Ground-state energy in 12 dimensions of jellium with the Riesz repulsion 1/r¹¹

Identical classical particles lie in 12 dimensions at mean density 1, with the pair energy v(r) = 1/r¹¹. A uniform neutralizing background removes the k = 0 Fourier component. Bound e₀, the infimum of the energy per particle e over all periodic configurations, with any cell and any number of particles in it.

Bounds are rounded outwards (lower ones down, upper ones up). Gaps come from the printed bounds.

The potential is a mixture of Gaussians, v = ∫ exp(−τr²) dμ with dμ = τ^(9/2) dτ/Γ(11/2). Each is positive and has a positive transform, so it contributes at least the larger of 0 and [(π/τ)⁶ − 1]/2, before the background is subtracted. So split v at τ = π into the narrow part s = Γ(11/2, πr²)/(Γ(11/2) r¹¹) and the wide part w, with ŵ(k) = ∫₀^π (π/τ)⁶ exp(−π²k²/τ) dμ. Poisson summation gives
e = b + ½ Σ n s(r) + ½ Σ m ŵ(k),
where n is the mean number of partners at distance r, m ≥ 0 is the Bragg intensity at |k| > 0 (1 for each reciprocal vector of a lattice), and transforms use exp(−2πik·x). Both sums are nonnegative, as in Onsager's argument, so e₀ ≥ b = [−ŝ(0) − w(0)]/2 ≈ (−20.72514 − 1.8841)/2, which rounds down to −11.3047.

Crystals, with both sums taken over all shells and their tails bounded:
crystal | first two r (n) | ½ Σ n s | first two k (m) | ½ Σ m ŵ | e, at most
Coxeter–Todd | 1.52 (756), 1.861 (4032) | 0.8425 | 1.52 (756), 1.861 (4032) | 0.3976 | −10.064
D₁₂⁺ | 1.414 (264), 1.732 (2048) | 1.115 | 1.414 (264), 1.732 (2048) | 0.479 | −9.710
D₁₂ | 1.335 (264), 1.888 (7944) | 2.432 | 1.059 (24), 1.498 (264) | 1.159 | −7.713
D₁₂* | 1.059 (24), 1.498 (264) | 5.524 | 1.335 (264), 1.888 (7944) | 0.890 | −4.890
ℤ¹² | 1 (24), 1.414 (264) | 11.339 | 1 (24), 1.414 (264) | 1.982 | 2.017

The sums can't both be small. For any radial Schwartz function g, Σ n g(r) − Σ m ĝ(k) = ĝ(0) − g(0), so g ≤ s and ĝ ≥ −ŵ give Cohn and Kumar's bound e₀ ≥ b + [ĝ(0) − g(0)]/2. One shell, the same in r and k, satisfies this identity for every cubic in x = πr² times e⁻ˣ if x² − 12x + 28 = 0 and n = m = eˣ/((1/3)x − 1). The larger root is x = 8.828, so r = 1.6764 and n = 3513. A cubic can thus gain at most (3513/2)(0.0003060 + 0.0001635), which rounds up to 0.825. With x = πr² and y = πk², the transform takes x, x², x³ times e⁻ˣ to 6 − y, 42 − 14y + y², 336 − 168y + 24y² − y³ times e⁻ʸ. So
g = (−0.141 + 0.075x + 0.108x² − 0.00998x³) e⁻ˣ has
ĝ = (1.49172 + 0.08964y − 0.13152y² + 0.00998y³) e⁻ʸ.
Interval arithmetic proves both inequalities for this pair, which gains 0.81636: e₀ ≥ −10.49.

Optimized polynomials, verified in the same way. Gaps are relative to the correlation energy, 10.06, by which the upper bound undercuts the 0 of uncorrelated particles. The shells (uncertified) are the first with a weight over 0.001 in the relaxed optimum, the cheapest n, m ≥ 0 that obey Poisson's formula to that degree. No configuration need have them.
degree | r (n) | k (m) | lower bound | gap | seconds
3 | 1.676 (3513) | 1.676 (3513) | −10.480 | 4.1% | 0.05
7 | 1.611 (1930), 2.229 (6.98×10⁴) | 1.611 (1930), 2.229 (6.98×10⁴) | −10.303 | 2.4% | 0.09
11 | 1.595 (1646), 2.153 (3.92×10⁴) | 1.595 (1646), 2.153 (3.92×10⁴) | −10.258 | 1.9% | 0.1
19 | 1.589 (1551), 2.123 (3.07×10⁴) | 1.589 (1551), 2.123 (3.07×10⁴) | −10.242 | 1.8% | 0.2
31 | 1.588 (1540), 2.119 (2.97×10⁴) | 1.588 (1540), 2.119 (2.97×10⁴) | −10.241 | 1.8% | 0.3
So −10.241 ≤ e₀ ≤ −10.064.

On the Coxeter–Todd crystal, the slack n (s − g)/2 or m (ŵ + ĝ)/2 of the last g is shared as 23.6% at r = 1.52, 29.0% at r = 1.861, 0.4% at r = 2.149, 16.0% at k = 1.52, 24.6% at k = 1.861, 0.3% at k = 2.149 and 6.1% farther out.